9 repelling beads joined by 11 springs

Classical beads a to i move in three dimensions. Each of the springs ab, af, ai, bc, cd, ch, de, di, ef, fg, gh has the energy r²/2, and each of the 36 pairs of beads adds 1/r, r being their distance. Springs can cross. Enclose the lowest energy E₀.

Bounds are rounded outwards (lower ones down, upper ones up), the best c down, and energies in other dimensions up. Gaps come from the printed bounds.

For any w > 0, 1/r ≥ m(w) − wr²/2 with m = (3/2)w^(1/3), and equality at w = 1/r³. Giving each pair a weight w leaves Σ m(w) plus a quadratic form in the positions, with the matrix Ω = L − L(w), where L is the springs' graph Laplacian and L(w) that of the weights. So Ω ⪰ 0 proves E₀ ≥ Σ m(w).

Equal weights. The degrees are 3, 2, 3, 3, 2, 3, 2, 2, 2, and det(λ − L) = λ(λ⁴ − 11λ³ + 41λ² − 59λ + 27)(λ⁴ − 11λ³ + 41λ² − 61λ + 31). Its lowest nonzero root, 0.8732, must cover the eigenvalue 9w of L(w), so w = 0.09702 (rounded down) and E₀ ≥ 24.81.

Paths. There are 11, 17, 8 pairs at graph distances D = 1, 2, 3. Try w = c/D³. By Cauchy–Schwarz a pair's r² is at most D times the sum of r² along a shortest path, so it loads each spring there by c/D², shared equally among such paths. The loads, divided by c, are
af cd: 1 + 4/4 + (17/6)/9 = 2.3148
ch fg: 1 + 3/4 + (10/3)/9 = 2.1204
ab bc de ef: 1 + 3/4 + (11/6)/9 = 1.9537
ai di: 1 + 3/4 + 1/9 = 1.8611
gh: 1 + 2/4 + (7/3)/9 = 1.7593
Loads up to 1 keep Ω ⪰ 0, so c ≈ 0.4320. The unrounded c gives m ≈ 1.1339, 0.5670, 0.3780 and E₀ ≥ 25.13. Testing Ω directly allows c = 0.5781, for 27.69.

Free weights. E is convex in the Gram matrix of the beads, so its minimum in 8 dimensions is easy to find, and its unrounded distances give the best w, here rounded down.
pairs | D | r | w | m
ab de | 1 | 1.291 | 0.464 | 1.1613
af cd | 1 | 1.478 | 0.309 | 1.0141
ai di | 1 | 1.256 | 0.504 | 1.1937
bc ef | 1 | 1.280 | 0.476 | 1.1712
ch fg | 1 | 1.365 | 0.392 | 1.0978
gh | 1 | 1.239 | 0.525 | 1.2101
ac df | 2 | 1.902 | 0.145 | 0.7880
ad | 2 | 1.711 | 0.199 | 0.8757
ae bd | 2 | 2.000 | 0.125 | 0.7500
ag dh | 2 | 2.464 | 0.0668 | 0.6086
bf ce | 2 | 2.268 | 0.0856 | 0.6611
bh eg | 2 | 2.224 | 0.0908 | 0.6742
bi ei | 2 | 1.931 | 0.138 | 0.7751
cg fh | 2 | 2.113 | 0.106 | 0.7099
ci fi | 2 | 2.217 | 0.0917 | 0.6764
ah dg | 3 | 2.645 | 0.054 | 0.5670
be | 3 | 2.772 | 0.0469 | 0.5409
bg eh | 3 | 2.627 | 0.0551 | 0.5708
cf | 3 | 2.100 | 0.107 | 0.7121
gi hi | 3 | 3.306 | 0.0276 | 0.4533
Ω has the diagonal 1.133, 0.519, 1.288, 1.133, 0.519, 1.288, 0.683, 0.683, 0.477, and exact elimination finds only the positive pivots 1.13, 0.265, 0.487, 0.680, 0.008, 0.341, 0.007, 0.001. So E₀ ≥ 29.083. Weights of 14 digits (<0.01 s) give 29.100862, and with the best of 150 descents in 3D,
29.100862 ≤ E₀ ≤ 29.100863.

Relative to the upper bound, the gap is 15% with equal weights, 14% with paths, 4.8% with the best c and under 0.0001% with free weights. The relaxed optimum spans 3 dimensions (numerically), with Σx² = 9.26, 5.50, 2.78 along its principal axes. The best energies found in 1D (40.0106) and in 2D (29.9166) obey the same bound.